Testing the largest local energy for a sech-type well on the line

(a) A particle on the line has H = −d²/dx² + V with V = −16 sech⁴x − 4 sech⁶x (ħ²/2m = 1). E₀ is its lowest energy. The ground state has no node, so work among even states. Put y = sech²x ∈ (0, 1], so that y′ = −2y tanh x, tanh²x = 1 − y and V = −16y² − 4y³. Let φ > 0 have −φ′/φ = W, where W = (−4 − 2y) tanh x. Prove or refute the claim E₀ ≤ sup Hφ/φ.
(b) As in (a), with V = −16 sech⁴x − 8 sech⁶x (which becomes −16y² − 8y³) and W = (4 + 3y) tanh x.
(c) As in (a), with V = −16 sech⁴x − 12 sech⁶x (which becomes −16y² − 12y³) and W = (4 + 3y) tanh x.

Bounds are rounded outwards (lower ones down, upper ones up). Gaps and percentages come from the rounded numbers as printed.

(a) The local energy is U = Hφ/φ = V + W′ − W². Here
  W′ = −6y² and W² = 16 − 12y² − 4y³
  U = −16 − 10y²
  −16 − U = 10y² ≥ 0
so sup U ≤ −16. That would bound E₀ if φ were a trial state, but it is not normalizable.

The other half of Barta's inequality, E₀ ≥ inf U, holds for any other W too, and needs no decay. With W = ay tanh x, U = −2ay + (−a² + 3a − 16)y² + (a² − 4)y³, and inf U is largest near a = 5.40. For W = 5y tanh x,
  W′ = 15y² − 10y and W² = 25y² − 25y³
  U = −10y − 26y² + 21y³
  U + 181/12 = 181/12 − 10y − 26y² + 21y³ = 21y(y − 19/20)² + (1 − y)(6021/400 − 139y/10) + 37/1200 ≥ 0
so E₀ ≥ −181/12 > −15.084. That exceeds −16, so the claim is false.

Upper bound. The state ψ = (sech x)^a has ⟨yⁿ⁺¹⟩/⟨yⁿ⟩ = 2(a + n)/(2a + 2n + 1), and kinetic energy a²/(2a + 1). So ⟨H⟩ = a²/(2a + 1) − 64a(a + 1)/((2a + 1)(2a + 3)) − 32a(a + 1)(a + 2)/((2a + 1)(2a + 3)(2a + 5)), which has a minimum near a = 5.29, and a = 5 gives E₀ ≤ 25/11 − 1920/143 − 448/143 = −2043/143 < −14.286.

So −15.084 ≤ E₀ ≤ −14.286, a gap of 14% of the zero-point energy (5.70). Numerically (uncertified) E₀ ≈ −14.3005. On the same scale the lower bound misses it by 14%, and the upper by 0.25%.

(b) Here
  W′ = 9y² − 2y and W² = 16 + 8y − 15y² − 9y³
  U = −16 − 10y + 8y² + y³
  −16 − U = 10y − 8y² − y³ = y(1 − y)(9 + y) + y ≥ 0
so sup U ≤ −16. As W → 4 as x → ∞, φ is normalizable and its energy is an average of U, and the claim is true.

With W = ay tanh x, U = −2ay + (−a² + 3a − 16)y² + (a² − 8)y³, and inf U is largest near a = 6.20. For W = 6y tanh x,
  W′ = 18y² − 12y and W² = 36y² − 36y³
  U = −12y − 34y² + 28y³
  U + 145/8 = 145/8 − 12y − 34y² + 28y³ = (y − 19/20)²(96/5 + 28y) + (797/1000 − 79y/100) ≥ 0
so E₀ ≥ −145/8 = −18.125.

Upper bound. The state ψ = (sech x)^a has ⟨yⁿ⁺¹⟩/⟨yⁿ⟩ = 2(a + n)/(2a + 2n + 1), and kinetic energy a²/(2a + 1). So ⟨H⟩ = a²/(2a + 1) − 64a(a + 1)/((2a + 1)(2a + 3)) − 64a(a + 1)(a + 2)/((2a + 1)(2a + 3)(2a + 5)), which has a minimum near a = 6.03, and a = 6 gives E₀ ≤ 36/13 − 896/65 − 7168/1105 = −3868/221 < −17.502.

So −18.125 ≤ E₀ ≤ −17.502, a gap of 9.6% of the zero-point energy (6.49). Numerically (uncertified) E₀ ≈ −17.5106. On the same scale the lower bound misses it by 9.5%, and the upper bounds −16.000 and −17.502 by 23% and 0.13%.

(c) Here
  W′ = 9y² − 2y and W² = 16 + 8y − 15y² − 9y³
  U = −16 − 10y + 8y² − 3y³
  −16 − U = 10y − 8y² + 3y³ = 3y(y − 4/3)² + 14y/3 ≥ 0
so sup U ≤ −16. As W → 4 as x → ∞, φ is normalizable and its energy is an average of U, and the claim is true.

With W = ay tanh x, U = −2ay + (−a² + 3a − 16)y² + (a² − 12)y³, and inf U is largest near a = 6.93. For W = 7y tanh x,
  W′ = 21y² − 14y and W² = 49y² − 49y³
  U = −14y − 44y² + 37y³
  U + 171/8 = 171/8 − 14y − 44y² + 37y³ = (y − 11/12)²(95/6 + 37y) + (1 − y)(129/16 − 8y) + 7/864 ≥ 0
so E₀ ≥ −171/8 = −21.375.

Upper bound. The state ψ = (sech x)^a has ⟨yⁿ⁺¹⟩/⟨yⁿ⟩ = 2(a + n)/(2a + 2n + 1), and kinetic energy a²/(2a + 1). So ⟨H⟩ = a²/(2a + 1) − 64a(a + 1)/((2a + 1)(2a + 3)) − 96a(a + 1)(a + 2)/((2a + 1)(2a + 3)(2a + 5)), which has a minimum near a = 6.71, and a = 7 gives E₀ ≤ 49/15 − 3584/255 − 16128/1615 = −33551/1615 < −20.774.

So −21.375 ≤ E₀ ≤ −20.774, a gap of 8.3% of the zero-point energy (7.21). Numerically (uncertified) E₀ ≈ −20.7885. On the same scale the lower bound misses it by 8.1%, and the upper bounds −16.000 and −20.774 by 66% and 0.20%.